Weighted clusters for the transverse-field Ising ferromagnet on the square-octagon lattice, J = (−1, −1), h = 2

Spins 1/2 with Pauli matrices X, Y, Z sit on the infinite square-octagon lattice (4.8²). Its 2D cell has four sites (A1 to A4), and A4(0,−1) is A4 shifted by (0,−1) cells. Each cell's six bonds form two symmetry classes:
class 1, J₁ = −1: A1–A2, A1–A3, A2–A4, A3–A4 (making squares)
class 2, J₂ = −1: A1–A4(0,−1), A2–A3(1,0) (making dimers)
H = Σ J ZᵢZⱼ − h Σ Xᵢ counts each bond once, with h = 2. Bound the ground-state energy per site, e.

Bounds are rounded outwards (lower ones down, upper ones up). Unless stated otherwise, gaps and percentages come from the printed numbers.

Let z₁, z₂ be the means of ⟨ZZ⟩ over each class and x that of ⟨X⟩ over the sites. Then e = −z₁ − 0.5 z₂ − 2x. A site's X term anticommutes with its half of its bonds, of norm 1.5. Their squares add, so e ≥ −√(2² + 1.5²) ≥ −2.5000.

Any state bounds e from above. These repeat a unit along the given cell vectors, perhaps with commuting or disjoint gates on top, so that interval arithmetic can evaluate them on the infinite lattice.
optimized unit | repeated by | e ≤
four unentangled spins | (1,0) (0,1) | −2.1666
four spins with 6 commuting gates exp(−iθSᶻSᶻ), one a bond, in local axes | (1,0) (0,1) | −2.2052
one 16-site cluster | (2,0) (1,−2) | −2.2028
one 16-site cluster joined by four 4-site gates | (2,0) (0,2) | −2.2144

For Anderson's cluster bound, spread one cell's total couplings, −4 for z₁, −2 for z₂ and −8 for x, over the matching terms in a cluster, to make an operator W. Averaged over its symmetry copies, ⟨W⟩ = 4e in the ground state, so e ≥ λ/4 for its lowest eigenvalue λ. The weights can be tuned, and other terms added with weights that cancel over equivalent places, since neither changes that average. These are six of 44 clusters tried with tuned weights, each the best trade-off of bound and simplicity in its size range, except IV, picked as a weaker contrast:
I, A1 with its three neighbours and one further site: A1, A4(0,−1), A2, A3, A4
II, A1 with its three neighbours and three further sites: A1, A4(0,−1), A2, A3, A4, A2(−1,0), A3(1,0)
III, a class-1 square with its four neighbours: A1, A2, A4, A3, A1(0,1), A2(−1,0), A3(1,0), A4(0,−1)
IV, an octagon: A1, A2, A3(1,0), A1(1,0), A4(1,−1), A3(1,−1), A2(0,−1), A4(0,−1)
V, A1 with its three neighbours and seven further sites: A1, A4(0,−1), A2, A3, A4, A2(0,−1), A3(0,−1), A1(0,−1), A1(0,1), A2(−1,0), A3(1,0)
VI, A1 with its three neighbours and nine further sites: A1, A4(0,−1), A2, A3, A4, A2(0,−1), A3(0,−1), A1(0,−1), A1(0,1), A2(−1,0), A3(1,0), A2(−1,−1), A3(1,−1)

The table has certified lower bounds on e, with the number of free weights in brackets. The gap is from a row's best bound to the best trial state's energy, relative to that energy's magnitude, 2.2144.
cluster | sites | bonds by class | equal weights | tuned weights | added pair terms | added three-site terms | gap | seconds
I | 5 | 4+1 | −2.3363 | −2.2882 (4) | −2.2829 (9) | −2.2829 (21) | 3.1% | 0.1
II | 7 | 4+3 | −2.3561 | −2.2581 (6) | −2.2505 (22) | −2.2490 (95) | 1.6% | 0.8
III | 8 | 4+4 | −2.3929 | −2.2490 (1) | none free | none free | 1.6% | 0.3
IV | 8 | 4+4 | −2.3164 | none free | none free | none free | 4.6% | <0.1
V | 11 | 8+4 | −2.3039 | −2.2406 (12) | −2.2337 (61) | not run | 0.87% | 13
VI | 13 | 8+6 | −2.3335 | −2.2365 (14) | not run | not run | 1.0% | 13
On V, tuned weights close 71% of the gap from −2.3039 and added pair terms 7.7%. The 7 sites of II beat the 8 of IV by 0.0674.

Number the sites of V from 1 to 11. Each row's terms share its weight evenly.
for | terms | equal weight | mean in a ground state of that W | tuned weight
z₁ | 1–3, 1–4 | −1 | 0.530 | −2
z₁ | 2–6, 2–7 | −1 | 0.483 | −0.67
z₁ | 3–5, 4–5 | −1 | 0.518 | −1.27
z₁ | 6–8, 7–8 | −1 | 0.455 | −0.06
z₂ | 1–2 | −0.5 | 0.487 | −0.98
z₂ | 3–11, 4–10 | −1 | 0.395 | −0.74
z₂ | 5–9 | −0.5 | 0.393 | −0.28
x | 1 | −8/11 | 0.704 | −2.18
x | 2 | −8/11 | 0.729 | −1.13
x | 3, 4 | −16/11 | 0.728 | −2.81
x | 5 | −8/11 | 0.732 | −1.09
x | 6, 7 | −16/11 | 0.809 | −0.37
x | 8 | −8/11 | 0.819 | 0
x | 9 | −8/11 | 0.911 | −0.11
x | 10, 11 | −16/11 | 0.911 | −0.31
Equal weights let x be 0.704 on site 1 but 0.911 on the equivalent site 9. Tuning gives these two terms the weights −2.2 and −0.11, and both means become 0.804 in a mixture of the tuned W's lowest states. With these rounded weights, interval Cholesky factorization proves W ≥ −8.9622, so e ≥ −2.2406.

That optimum still tells apart operators that the lattice makes equivalent. Added terms equalize the sets (a), (b) and (c) in turn, each the best of up to four tried, using five of the 49 further free weights.
set | added terms | mean just before its turn | weight
(a) | Z₁Z₅ | 0.337 | −0.114
(a) | Z₂Z₈ | 0.314 | −0.111
(a) | Z₃Z₄ | 0.355 | 0.09
(a) | Z₆Z₇ | 0.419 | 0.135
(b) | Z₂Z₁₀, Z₂Z₁₁ | 0.324 | −0.127
(b) | Z₉Z₁₀, Z₉Z₁₁ | 0.398 | 0.127
(c) | Z₂Z₉ | 0.315 | −0.063
(c) | Z₁₀Z₁₁ | 0.410 | 0.063
The 15 earlier weights are now −1.747, −1.228, −0.881, −0.144, −1.315, −0.468, −0.217, −2.334, −2.125, −1.956, −0.857, −0.569, −0.158, 0, −0.001. With this rounding, W ≥ −8.9469, so e ≥ −2.2368, a gain of 0.0038. With unrounded weights, the three steps bring 45%, 30% and 25% of the gain. The table's −2.2337 comes from a separate certificate, with all 61 free weights tuned to seven decimals.

The best lower bound is the table's entry for V with added pair terms, whose certificate isn't printed. So −2.2337 ≤ e ≤ −2.2144, which is 0.0478 to 0.0671 below the unentangled state's −2.1666. Quantum Monte Carlo on 1024 sites at temperature 1/10 gives an uncertified −2.2174 ± 0.0006, 84% of the way from the lower bound to the upper.
uncertified mean | optimum of cluster V | best trial state | difference × coefficient in e
z₁ | 0.4192 | 0.4440 | −0.0248
z₂ | 0.4232 | 0.4284 | −0.0026
x | 0.8014 | 0.7782 | 0.0464
The last column adds up to 0.0190, which differs from cluster V's gap of 0.0193 owing to rounding.

Retuning cluster V, without added terms, at other values of h gives these bounds, beside its uncertified means:
h | e ≥ | z₁ | z₂ | x
0.5 | −1.5419 | 0.97 | 0.97 | 0.17
1 | −1.6697 | 0.88 | 0.88 | 0.35
1.5 | −1.8943 | 0.70 | 0.70 | 0.56
2.5 | −2.6731 | 0.27 | 0.27 | 0.91
3 | −3.1372 | 0.20 | 0.20 | 0.94
4 | −4.0985 | 0.14 | 0.14 | 0.97
Used as a trial state at another h, the original ground state has energy e + (−x)(h − 2), which can't be below that row's bound. Since e ≤ −2.2144, h = 2.5 gives x ≤ (−2.6731 + 2.2144)/(−0.5) ≤ 0.918 and h = 1.5 gives x ≥ (−1.8943 + 2.2144)/0.5 ≥ 0.640.